10 repelling beads joined by 13 springs into two beads bridged by strands of 1, 2, 3, 3 and 4 springs

Classical beads a to j move in three dimensions. Each of the springs ab, ac, bc, be, bg, bj, cd, cf, ch, de, fg, hi, ij has the energy r²/2, and each of the 45 pairs of beads adds 1/r, r being their distance. Springs can cross. Enclose the lowest energy E₀.

Bounds are rounded outwards (lower ones down, upper ones up), the best c down, and energies in other dimensions up. Unless stated otherwise, gaps come from the printed bounds.

For any w > 0, 1/r ≥ m(w) − wr²/2 with m = (3/2)w^(1/3), and equality at w = 1/r³. Giving each pair a weight w leaves Σ m(w) plus a quadratic form in the positions, with the matrix Ω = L − L(w), where L is the springs' graph Laplacian and L(w) that of the weights. So Ω ⪰ 0 proves E₀ ≥ Σ m(w).

Equal weights. The degrees are 2, 5, 5, 2, 2, 2, 2, 2, 2, 2, and det(λ − L) = λ(λ − 1)(λ − 3)(λ³ − 11λ² + 33λ − 29)(λ⁴ − 11λ³ + 39λ² − 51λ + 20). Its lowest nonzero root, 0.6892, must cover the eigenvalue 10w of L(w), so w = 0.06892 and E₀ ≥ 27.67.

Paths. There are 13, 21, 11 pairs at graph distances D = 1, 2, 3. Try w = c/D³. By Cauchy–Schwarz a pair's r² is at most D times the sum of r² along a shortest path, so it loads each spring there by c/D², shared equally among such paths. The loads, divided by c, are
bj ch: 1 + 5/4 + (9/2)/9 = 2.75
be bg cd cf: 1 + 4/4 + 3/9 = 2.3333
bc: 1 + 4/4 + (8/3)/9 = 2.2963
ab ac: 1 + 3/4 + (1/2)/9 = 1.8056
hi ij: 1 + 2/4 + (5/2)/9 = 1.7778
de fg: 1 + 1/4 + (5/3)/9 = 1.4352
Loads up to 1 keep Ω ⪰ 0, so c ≈ 0.3636. The unrounded c gives m ≈ 1.0706, 0.5353, 0.3569 and E₀ ≥ 29.08. Testing Ω directly allows c = 0.4967, for 32.27.

Free weights. E is convex in the Gram matrix of the beads, so its minimum in 9 dimensions is easy to find, and its unrounded distances give the best w, here rounded down.
pairs | D | r | w | m | r in 3D
ab ac | 1 | 1.222 | 0.548 | 1.2275 | 1.20
bc | 1 | 1.197 | 0.583 | 1.2531 | 1.21
be bg cd cf | 1 | 1.439 | 0.335 | 1.0418 | 1.43–1.46
bj ch | 1 | 1.562 | 0.262 | 0.9598 | 1.58
de fg | 1 | 1.146 | 0.664 | 1.3086 | 1.15–1.16
hi ij | 1 | 1.238 | 0.526 | 1.2108 | 1.25
ad ae af ag | 2 | 2.039 | 0.118 | 0.7357 | 1.73–2.52
ah aj | 2 | 2.251 | 0.0877 | 0.6664 | 1.95
bd bf ce cg | 2 | 1.855 | 0.156 | 0.8075 | 1.85–1.88
bh cj | 2 | 2.158 | 0.0994 | 0.6948 | 2.18
bi ci | 2 | 2.422 | 0.0703 | 0.6191 | 2.44
df eg | 2 | 2.351 | 0.0769 | 0.6379 | 2.14
dh ej fh gj | 2 | 2.575 | 0.0585 | 0.5823 | 2.37–2.98
hj | 2 | 1.855 | 0.156 | 0.8075 | 1.88
ai | 3 | 2.788 | 0.0461 | 0.5378 | 2.42
dg ef | 3 | 2.616 | 0.0558 | 0.5732 | 2.43
di ei fi gi | 3 | 3.338 | 0.0268 | 0.4489 | 3.10–3.82
dj eh fj gh | 3 | 2.959 | 0.0386 | 0.5069 | 2.79–3.33
Ω has the diagonal 0.211, 2.455, 2.455, 0.47, 0.47, 0.47, 0.47, 0.675, 0.654, 0.675, and exact elimination finds only the positive pivots 0.211, 1.48, 0.188, 0.287, 0.004, 0.247, 0.004, 0.006, 0.006. So E₀ ≥ 34.88. Weights of 14 digits (<0.01 s) give 34.90, and with the best of 150 descents in 3D,
34.90 ≤ E₀ ≤ 35.15.

Relative to the upper bound, the gap is 21% with equal weights, 17% with paths, 8.2% with the best c and 0.71% with free weights. The relaxed optimum spans 4 dimensions (numerically), with Σx² = 11.7, 5.53, 3.75, 1.71 along its principal axes. The trial has Σx² = 13.9, 5.29, 3.83. Of the gap, from unrounded values, 0.1% is the quadratic form Ω, and the tangents lose 99.9%, led by the rows of ad (45.7%), dh (14.1%) and ah (10.6%). The best energies found in 1D (45.57) and in 2D (36.49) obey the same bound.